Ground-state energy in 9 dimensions of matter with the Yukawa repulsion exp(−6r)/r

Identical classical particles lie in 9 dimensions at mean density 1, with the pair energy v(r) = exp(−6r)/r. Bound e₀, the infimum of the energy per particle e over all periodic configurations, with any cell and any number of particles in it.

Bounds are rounded outwards (lower ones down, upper ones up). Gaps come from the printed bounds.

The potential is a mixture of Gaussians, v = ∫ exp(−τr²) dμ with dμ = exp(−9/τ) dτ/√(πτ). Each is positive and has a positive transform, so it contributes at least the larger of 0 and [(π/τ)^(9/2) − 1]/2. So split v at τ = π into the narrow part s and the wide part w, with ŵ(k) = ∫₀^π (π/τ)^(9/2) exp(−π²k²/τ) dμ. Poisson summation gives
e = b + ½ Σ n s(r) + ½ Σ m ŵ(k),
where n is the mean number of partners at distance r, m ≥ 0 is the Bragg intensity at |k| > 0 (1 for each reciprocal vector of a lattice), and transforms use exp(−2πik·x). Both sums are nonnegative, as in Onsager's argument, so e₀ ≥ b = [ŵ(0) − w(0)]/2 ≈ (0.0603512 − 0.0139014)/2, which rounds down to 0.0232249.

The lowest six of 8 crystals, with both sums taken over all shells and their tails bounded:
crystal | first two r (n) | ½ Σ n s | first two k (m) | ½ Σ m ŵ | e, at most
D₉⁺ | 1.414 (144), 1.5 (256) | 0.002862 | 1.414 (144), 1.5 (256) | 0.002059 | 0.028146
A₉⁺² | 1.344 (90), 1.503 (252) | 0.003349 | 1.331 (90), 1.488 (90) | 0.002383 | 0.028957
A₉⁺⁵ | 1.331 (90), 1.488 (90) | 0.0034125 | 1.344 (90), 1.503 (252) | 0.0023540 | 0.028992
D₉ | 1.309 (144), 1.852 (2034) | 0.0051043 | 1.08 (18), 1.527 (144) | 0.0041094 | 0.032439
D₉* | 1.08 (18), 1.527 (144) | 0.006852 | 1.309 (144), 1.852 (2034) | 0.003444 | 0.033521
A₉ | 1.244 (90), 1.76 (1260) | 0.006234 | 1.078 (20), 1.438 (90) | 0.004629 | 0.034088

The sums can't both be small. For any radial Schwartz function g, Σ n g(r) − Σ m ĝ(k) = ĝ(0) − g(0), so g ≤ s and ĝ ≥ −ŵ give Cohn and Kumar's bound e₀ ≥ b + [ĝ(0) − g(0)]/2. One shell, the same in r and k, satisfies this identity for every cubic in x = πr² times e⁻ˣ if 8x² − 78x + 143 = 0 and n = m = eˣ/((4/9)x − 1). The larger root is x = 7.302, so r = 1.5246 and n = 660.6. A cubic can thus gain at most (660.6/2)(6.934×10⁻⁶ + 5.135×10⁻⁶), which rounds up to 0.00399. With x = πr² and y = πk², the transform takes x, x², x³ times e⁻ˣ to 4.5 − y, 24.75 − 11y + y², 160.875 − 107.25y + 19.5y² − y³ times e⁻ʸ. So
g = (−0.00208 + 0.000398x + 0.000823x² − (8.86×10⁻⁵)x³) e⁻ˣ has
ĝ = (0.005826725 + (5.135×10⁻⁵)y − 0.0009047y² + (8.86×10⁻⁵)y³) e⁻ʸ.
Interval arithmetic proves both inequalities for this pair, which gains 0.0039533625: e₀ ≥ 0.02717.

Optimized polynomials, verified in the same way. Gaps are relative to the correlation energy, 0.01639, by which the upper bound undercuts the 0.04454 of uncorrelated particles. The shells (uncertified) are the first with a weight over 0.001 in the relaxed optimum, the cheapest n, m ≥ 0 that obey Poisson's formula to that degree. No configuration need have them.
degree | r (n) | k (m) | lower bound | gap | seconds
3 | 1.525 (661) | 1.525 (661) | 0.027211 | 5.7% | 0.07
7 | 1.474 (437), 2.114 (7732) | 1.474 (437), 2.114 (7732) | 0.027846 | 1.8% | 0.1
11 | 1.464 (402), 2.053 (5143) | 1.464 (402), 2.053 (5143) | 0.027967 | 1.1% | 0.1
19 | 1.461 (391), 2.032 (4417) | 1.461 (391), 2.032 (4417) | 0.028004 | 0.87% | 0.1
31 | 1.46 (390), 2.03 (4348) | 1.46 (390), 2.03 (4348) | 0.028007 | 0.85% | 0.3
So 0.028007 ≤ e₀ ≤ 0.028146.

On the D₉⁺ crystal, the slack n (s − g)/2 or m (ŵ + ĝ)/2 of the last g is shared as 31.0% at r = 1.414, 18.9% at r = 1.5, 1.8% at r = 2, 26.4% at k = 1.414, 16.6% at k = 1.5, 1.7% at k = 2 and 3.6% farther out.

With the g of degree 31, Σ n (s − g) is at most twice the gap of 0.000139 in any configuration at least as good as the best crystal here. For r ≤ 1.15, s − g ≥ 0.00018, so a particle averages at most 1.6 partners there, where an ideal gas has 12. For r ≤ 1.3, s − g ≥ 1.7×10⁻⁵, so a particle averages at most 17 partners there, where an ideal gas has 35.